²³Na in the d5/2–s1/2 shell model with a Gaussian force, spin 3/2

²³Na is modelled as three protons and four neutrons outside an inert ¹⁶O core, in the finite basis of the orbits 0d5/2 and 1s1/2 at ε = 0 and 0.9 MeV. They interact only through the force v exp(−r₁₂²/(0.8 b)²), for oscillator orbitals of length b, with v = −40, −40, 0 and 0 MeV in triplet-even, singlet-even, triplet-odd and singlet-odd states. Bound E, the lowest of the 67 levels with spin I = 3/2.

Bounds are rounded outwards (lower ones down, upper ones up). Gaps come from the printed numbers, and each set of other percentages is rounded to sum to 100%, counting any unlisted rest.

Diagonal elements of the interaction V, in MeV:
d5/2–d5/2, J = 0…5: −2.34, −1.33, −0.71, −0.96, −0.37, −1.87
d5/2–s1/2, J = 2, 3: −0.69, −1.74 (T = 0) and −1.04, 0 (T = 1)
s1/2–s1/2, J = 0, 1: −2.06, −2.06
Between J = 0 pairs in d5/2, s1/2, V ≈ [−2.34, −0.76; −0.76, −2.06].

Average over all determinants of protons (d5/2)³, neutrons (d5/2)⁴. Pair counts times means of the unrounded V, isospin 0 then 1, are 7·(−1.486) + 14·(−0.616) for d5/2–d5/2. With Σε = 0, this centroid, taken without regard to spin, is −19.03.

H is the sum over 21 pairs of V + (ε₁ + ε₂)/6, whose lowest eigenvalues, with their (J, T), are at least −2.858 (0, 1), −2.103 (1, 0), −2.089 (3, 0) and −1.867 (5, 0). So E ≥ 21·(−2.858) ≥ −60.02. By Sasaki's bound one pair state holds at most (7 − 1)/2 = 3 pairs, so filling the multiplets gives E ≥ 9·(−2.858) + 9·(−2.103) + 3·(−2.089) ≥ −50.92.

Minimizing ⟨H⟩ over two-body density matrices that obey necessary conditions gives a lower bound. Coupled to good angular momentum, the matrix has 16 entries, with ⟨I²⟩ = 15/4 (which fixes the spin only on average) and ⟨T²⟩ ≥ 3/4. D, Q and G require ⟨O†O⟩ ≥ 0 for O = aa, a†a† and a†a, and T1 and T2 require ⟨O†O + OO†⟩ ≥ 0 for a†a†a† and a†a†a, in blocks labelled by the rank and isospin of O. Where a row's optimum clearly violates a block not yet imposed, one is named.
conditions | blocks, largest size | E ≥ | gap | violated eigenvalue | time
D | 8, 2 | −52.07 | 508% | G(1, 0): −2.8 | 20 ms
DQ | 16, 2 | −51.57 | 499% | G(1, 0): −2.5 | 20 ms
DG | 20, 3 | −29.11 | 86% | T2(3/2, 1/2): −0.21 | 30 ms
DQG | 28, 3 | −29.11 | 86% | T2(3/2, 1/2): −0.21 | 30 ms
+T1 | 40, 6 | −27.68 | 59% | T2(3/2, 1/2): −0.10 | 50 ms
+T2 | 55, 18 | −26.08 | 30% | – | 90 ms
From above, diagonalization (431 states, 30 ms) gives −24.46. So −26.08 ≤ E ≤ −24.46 MeV, with the lower bound from the +T2 row, whose own certificate isn't printed. Gaps to that upper bound are shares of 5.43 MeV, the trial state's gain below the centroid.

In the trial state, the DQG certificate's squares make up its gap of 4.65 MeV (G 86%, D 14%). Of its 12 G blocks, these matter most. Listed, from unrounded values, are the lowest eigenvalue at the DQ optimum, the MeV lost if the block is dropped, its squares' value in the trial state, and the main transitions in its leading square.
block | eigenvalue | loss | value | transitions
(3, 0) | −1.45 | 2.1 | 0.85 | 74% d5/2→d5/2, 14% s1/2→d5/2, 12% d5/2→s1/2
(1, 1) | −0.88 | 1.5 | 1.34 | 55% d5/2→d5/2, 45% s1/2→s1/2
(1, 0) | −2.50 | 1.2 | 0.25 | 97% s1/2→s1/2
(3, 1) | −0.18 | 0.49 | 1.12 | 40% d5/2→d5/2, 33% s1/2→d5/2, 27% d5/2→s1/2
(2, 0) | −1.45 | 0.29 | 0.32 | 53% s1/2→d5/2, 47% d5/2→s1/2
(0, 1) | −0.42 | 0.054 | 0.12 | 99% d5/2→d5/2

The orbits' occupations (uncertified), and the number of pairs in the fullest J = 0 isotriplet:
optimum | d5/2 | s1/2 | pairs
DQ | 5.00 | 2.00 | 13.25
DQG | 5.39 | 1.61 | 3.05
+T1 | 5.71 | 1.29 | 3.14
+T2 | 6.27 | 0.73 | 2.56
diagonalization | 5.99 | 1.01 | 1.65

The lowest level of each of these spins, with the same H, has these two lower bounds and upper bound:
I | DQG | +T2 | E ≤
1/2 | −29.27 | −26.25 | −23.77
3/2 | −29.11 | −26.08 | −24.46
5/2 | −28.85 | −25.76 | −24.42
7/2 | −28.49 | −25.28 | −23.38
9/2 | −28.01 | −24.65 | −22.93
11/2 | −27.43 | −23.82 | −21.69
13/2 | −26.74 | −22.77 | −21.48
These figures can't order I = 1/2, 5/2, 7/2 or 9/2 against I = 3/2. Above the I = 3/2 level, I = 11/2 lies at 0.64 to 4.39 and I = 13/2 lies at 1.69 to 4.60 MeV.